A stack of three layers of electrons and holes

Fermions with the Coulomb interaction fill parallel planes, each with density 1/(πr_s²) and a neutralizing background in that plane, with no tunnelling. In Hartree units, we bound the ground-state energy per particle, ε, for d = 10, 20 and 40.

Layer | Height z | Charge | r_s | Flavours | Mass
1 | 0 | −1 | 20 | 1 | 2
2 | d | 1 | 40 | 4 | 2
3 | 2d | 1 | 20 | 4 | 1

Bounds on ε are rounded outwards (lower ones down, upper ones up). Gaps and the trial's gain come from the printed numbers.

A layer with ν flavours has kinetic energy at least t = 1/(ν m r_s²), and its Fermi sea has the exchange energy −8/(3π√ν r_s). From above, each layer is independently a sea, a polarized sea or a crystal (a polarized determinant of Gaussians on a triangular lattice). Let x be its share of the particles.

Layer | Share x | t | Exchange | Best state | Kinetic | Potential
1 | 4/9 | 0.00125 | −0.0424 | crystal | 0.00410 | −0.05204
2 | 1/9 | 0.0000781 | −0.0106 | crystal | 0.00141 | −0.02649
3 | 4/9 | 0.000625 | −0.0212 | crystal | 0.00592 | −0.05065
So Σxt = 0.00084 and ε ≤ −0.0439.

From below (Onsager, Lieb–Narnhofer), smear each charge of layer i, and its background, over a ball of radius Rᵢ, and let zᵢⱼ be the layers' distances. By Newton's theorem that can only lower repulsion, and leaves attraction alone if Rᵢ + Rⱼ ≤ zᵢⱼ. The smeared energy is positive, once the self-energies 3x/(5R) are added. A sheet's potential is −2πn|z|, so unsmearing the backgrounds costs xᵢ⟨|zᵢⱼ + h − h′| − zᵢⱼ⟩/r_s,j² for each ordered pair of layers, h and h′ being heights in their balls. Within a layer that's 18xR/(35r_s²). For hollow shells 3/5 and 18/35 become 1/2 and 2/3.

d = 10 | 1 | 2 | 3
R | 6.4 | 3.6 | 13.6
R/r_s | 0.32 | 0.090 | 0.68
self-energy | 0.04167 | 0.01852 | 0.01961
own background | 0.00366 | 0.00013 | 0.00777
Opposite charges about touch for 1–2 (6.4 + 3.6 ≤ 10) and 1–3 (6.4 + 13.6 ≤ 20). The overlap 2–3 (3.6 + 13.6 > 10) costs 0.00010. So ε ≥ 0.00084 − 0.07980 − 0.01156 − 0.00010, which certifies −0.0907.

d = 20 | 1 | 2 | 3
R | 12.5 | 7.5 | 21.3
R/r_s | 0.63 | 0.19 | 1.1
self-energy | 0.02133 | 0.00889 | 0.01252
own background | 0.00714 | 0.00027 | 0.01217
Opposite charges about touch for 1–2 (12.5 + 7.5 ≤ 20). The overlap 2–3 (7.5 + 21.3 > 20) costs 0.00003. So ε ≥ 0.00084 − 0.04274 − 0.01958 − 0.00003, which certifies −0.0616.

d = 40 | 1 | 2 | 3
R | 19.6 | 20.4 | 21.6
R/r_s | 0.98 | 0.51 | 1.1
self-energy | 0.01361 | 0.00327 | 0.01235
own background | 0.01120 | 0.00073 | 0.01234
Opposite charges about touch for 1–2 (19.6 + 20.4 ≤ 40). The overlap 2–3 costs less than 0.00001. So ε ≥ 0.00084 − 0.02923 − 0.02427 − 0.00001, which certifies −0.0527.

ε ≥ | d = 10 | d = 20 | d = 40
equal shells | −0.1068 (R = 5) | −0.0645 (R = 10) | −0.0545 (R = 18.1)
unequal shells | −0.0810 | −0.0596 | −0.0540
unequal balls | −0.0907 | −0.0616 | −0.0527
best gap/0.0447, the trial's gain over Σxt | 83% | 35% | 20%